A moment hierarchy for spins 1/2 on a cuboctahedron with capped triangles

All 20 sites have spin s = 1/2. H = Σ J Sᵢ·Sⱼ over 48 bonds:
J = 3 on the path 1–2–…–10, the path 15–16–…–19, 1–13, 1–14, 3–19, 5–11, 7–20, 9–15, 10–12, 11–12, 12–13, 14–16, 18–20
J = 1 on 2–4, 2–13, 2–14, 2–19, 4–6, 4–11, 4–19, 6–8, 6–11, 6–20, 8–10, 8–15, 8–20, 10–11, 10–13, 10–15, 11–13, 13–14, 14–15, 14–17, 15–17, 17–19, 17–20, 19–20
It has 1,048,576 states and 48 site symmetries. Enclose its ground-state energy E₀.

Bounds are rounded outwards (lower ones down, upper ones up). Gaps and percentages come from the printed bounds.

Luttinger–Tisza. As a matrix, J + diag(μ) ⪰ 0 for μ = 9 on {1,3,5,7,9,12,16,18} and 2 on {2,4,6,8,10,11,13,14,15,17,19,20}. Then H + ½Σ μSᵢ² is a sum of squares, and E₀ ≥ −½Σ μ s(s+1) = −½(8×9×0.75 + 12×2×0.75) ≥ −36.000. With s² instead, unentangled states have ⟨H⟩ ≥ −12.000.

Or split H into solvable pieces and their symmetry images, and add up the minima. S(A) sums the spins on the sites A:
  S₁·S(2,13,14) ≥ −(1/2)×(3/2 + 1) = −1.25 [8 images]
  0.5 S(1,2,13)² ≥ 0.5×(1/2)×(3/2) = 0.375 [24 images]
Pairs in several pieces get their full J: 3×1 = 3 on 1–2 (and pairs equivalent by symmetry). Subtract the squares' s(s+1) terms, 36×0.75 = 27. So E₀ ≥ −8×1.25 + 24×0.375 − 27 = −28. Luttinger–Tisza's optimum would make S₁·S(2,13,14) ≈ −2.25, below its minimum.

Singlets on 1–13, 2–4, 3–19, 5–11, 6–8, 7–20, 9–15, 10–12, 14–16, 17–18 give E₀ ≤ −8×2.25 − 2×0.75 = −19.5.

Matrix-product states of spin 2 keeping 10, 30, 100 and 300 multiplets (4 s) certify E₀ ≤ −23.129, −23.365, −23.384 and −23.384. From below, minimize ⟨H⟩ over moments that obey ⟨O†O⟩ ≥ 0 for O in a growing span of operators, and two commutator conditions that any ground state meets. Quadratics are Sᵢ·Sⱼ, Sᵢ×Sⱼ and the symmetric traceless tensors SᵢᵃSⱼᵇ. Gaps are relative to the best trial energy, −23.384:
  the identity and the 20 spins, which is Luttinger–Tisza with the best μ (10 moments, <0.1 s): E₀ ≥ −36.000, gap 54%
  + quadratics on the 48 bonds (91 moments, 0.1 s): E₀ ≥ −24.618, gap 5.3%
  + quadratics on 144 pairs within distance 2 (348 moments, 0.6 s): E₀ ≥ −24.521, gap 4.9%
  + quadratics on all 190 pairs (375 moments, 0.7 s): E₀ ≥ −24.444, gap 4.5%
  + ⟨[H, Sᵢ·Sⱼ×Sₖ]⟩ = 0 (375 moments, 0.9 s): E₀ ≥ −24.396, gap 4.3%
  + ⟨[O†, [H, O]]⟩ ≥ 0 (375 moments, 4 s): E₀ ≥ −24.126, gap 3.2%
  + Sᵢ(Sⱼ·Sₖ) and Sᵢ·Sⱼ×Sₖ on connected sites (2133 moments, 15 s): E₀ ≥ −23.498, gap 0.49%
So −1.1749 ≤ E₀/20 ≤ −1.1692. Entanglement gains at least −12 + 23.384 = 11.384, and the enclosure's width, 0.114, is 1.0% of that.

The quadratics gain 11.556 in reaching −24.444. That bound falls to −24.678 (2% of the gain lost) without Sᵢ·Sⱼ, falls to −24.617 (1% of the gain lost) without Sᵢ×Sⱼ and falls to −24.573 (1% of the gain lost) without the tensors.

Uncertified mean ⟨Sᵢ·Sⱼ⟩ in the last relaxation (trial state in brackets), for 160 of the 190 pairs:
  distance 1: −0.380 (−0.384) on 24 pairs like 1–2, 0.160 (0.178) on 24 pairs like 2–4
  distance 2: 0.121 (0.128) on 12 pairs like 1–3, −0.095 (−0.108) on 48 pairs like 1–4, 0.101 (0.117) on 24 pairs like 2–6, 0.106 (0.126) on 12 pairs like 2–11
  distance 3: 0.061 (0.071) on 12 pairs like 1–5
  distance 4: 0.047 (0.059) on 4 pairs like 1–7
The pieces' gap of 20% arises as the trial state's unrounded correlations give S₁·S(2,13,14) ≈ −1.15 against −1.25 and 0.5 S(1,2,13)² ≈ 0.53 against 0.375.

With ⟨H⟩ at most the trial energy, quadratics and commutators certify that in any ground state ⟨Sᵢ·Sⱼ⟩, averaged over the 24 pairs like 2–4, is in [−0.045, 0.197], which leaves its sign open. Likewise S(S+1) ≤ 7.1, so the total spin is at most 2.